Four spin-½ fermions on a ring with a sideways force

Four spin-½ fermions (ħ = m = 1) move in the continuum on a ring of circumference 4, with −2 ≤ x ≤ 2, in the potential v(x) = −2 cos(πx/2). They have the Rydberg-dressed repulsion w(r) = 2/[1 + (r/2)⁶] along the chord r = (4/π)|sin(πΔx/4)|. E is the lowest singlet without flux. What does a flux Φ of half a quantum do?

Bounds, including those on w and one-particle levels, are rounded outwards (lower ones down, upper ones up). Tabulated gaps come from the printed numbers.

The lowest one-particle levels are:
Φ | orbital | free wavenumber | energy to first order in v | certified at least
0 | 1 | 0 | 0 + 0 | −0.980
0 | 2, 3 | ±(1/2)π | 1.234 + 0 ± 0 | 0.974, 1.926
0 | 4, 5 | ±π | 4.935 + 0 ± 0 | 5.031, 5.059
½ | 1, 2 | ±(1/4)π | 0.308 + 0 ± 1.000 | −0.968, 0.770
½ | 3, 4 | ±(3/4)π | 2.776 + 0 ± 0 | 2.849, 3.109
Dropping w gives E ≥ −2 × 0.980 + 2 × 0.974 = −0.012, and w ≥ w(4/π) ≥ 1.875 for each of six pairs raises that to 11.238.

A preliminary trial state gives E ≤ 11.8. Bazley's inequality w ≥ P[P(w + c)⁻¹P]⁻¹P − c holds for any projection P and shift c > 0. If P keeps the orbital products with energy under the cutoff 11.8 + 6c, all others stay at or above 11.8, and a finite matrix gives the bound. Projected singly, the pairs in the orbitals (1,1,2,2), even or odd under exchange, would trade means for harmonic means:
pair | number | ⟨w⟩ | 1/⟨1/(w + 0.5)⟩ − 0.5
(1,1) even | 1 | 1.988 | 1.988
(1,2) odd | 3 | 1.974 − 0.016 ≈ 1.958 | 1.957
(1,2) even | 1 | 1.974 + 0.016 ≈ 1.990 | 1.989
(2,2) even | 1 | 1.960 | 1.959
First order is about −0.012 + 1.988 + 3 × 1.958 + 1.990 + 1.960 ≈ 11.800. The cutoff 14.8 keeps 61 singlets and gives 11.797. The best trial state's main configurations in the first eight orbitals have these uncertified weights.
orbitals | energy | in that matrix's lowest state | in the best trial state
(1,1,2,2) | −2 × 0.980 + 2 × 0.974 = −0.012 | 0.9991 | 0.9991
(1,2,2,3) | −0.980 + 2 × 0.974 + 1.926 = 2.894 | 0.0005 | 0.0005
(1,1,2,4) | −2 × 0.980 + 0.974 + 5.031 = 4.045 | 0.0003 | 0.0003
all others | – | 0.0001 | 0.0001

Rayleigh–Ritz gives upper bounds, and gaps are relative to w's effect, 11.8.
c | cutoff | states | lower | upper | gap | time
0.5 | 14.8 | 61 | 11.79706 | 11.79725 | 0.0016% | 60 ms
2 | 23.8 | 155 | 11.7972163 | 11.7972197 | 2.9×10⁻⁵% | 90 ms
5 | 41.8 | 461 | 11.7972184 | 11.7972194 | 8.5×10⁻⁶% | 0.23 s
At the fixed cutoff 23.8, c = 0.1 gives 11.7972140, c = 1 gives 11.7972154, c = 2 gives 11.7972163 and c = 2.2 gives only the omitted states' 23.8 − 6 × 2.2 = 10.6. Altogether 11.7972184 ≤ E ≤ 11.7972194. Even without w, the enclosures of the orbital energies would leave a gap of 7.6×10⁻⁷.

The same method encloses the other states.
state | bound without w | main orbitals and weight | lower | upper | minus E
lowest triplet at Φ = 0 | 0.940 | (1,1,2,3), over 99% | 12.6874660 | 12.6874684 | [0.8902466, 0.8902500]
lowest quintet at Φ = 0 | 6.951 | (1,2,3,4), over 99% | 18.6537131 | 18.6537141 | [6.8564937, 6.8564957]
lowest singlet at Φ = ½ | −0.396 | (1,1,2,2), over 99% | 11.3840157 | 11.3840166 | [−0.4132037, −0.4132018]
lowest triplet at Φ = ½ | 1.683 | (1,1,2,3), over 99% | 13.4483098 | 13.4483106 | [1.6510904, 1.6510922]
lowest quintet at Φ = ½ | 5.760 | (1,2,3,4), over 99% | 17.4610770 | 17.4610803 | [5.6638576, 5.6638619]
The flux lowers the ground state by between 0.4132018 and 0.4132037. The ground state is a singlet at both fluxes.

Other repulsions give:
w | ground state at Φ = 0 | at Φ = ½ | shift
0.2/[1 + (r/2)⁶] | singlet [1.17125, 1.17126] | singlet [0.78480, 0.78481] | [−0.38646, −0.38644]
0.5/[1 + (r/2)⁶] | singlet [2.94259, 2.94260] | singlet [2.55170, 2.55171] | [−0.39090, −0.39088]
1/[1 + (r/2)⁶] | singlet [5.89451, 5.89453] | singlet [5.49622, 5.49623] | [−0.39831, −0.39828]
3/[1 + (r/2)⁶] | singlet [17.69836, 17.69837] | singlet [17.27018, 17.27019] | [−0.42819, −0.42817]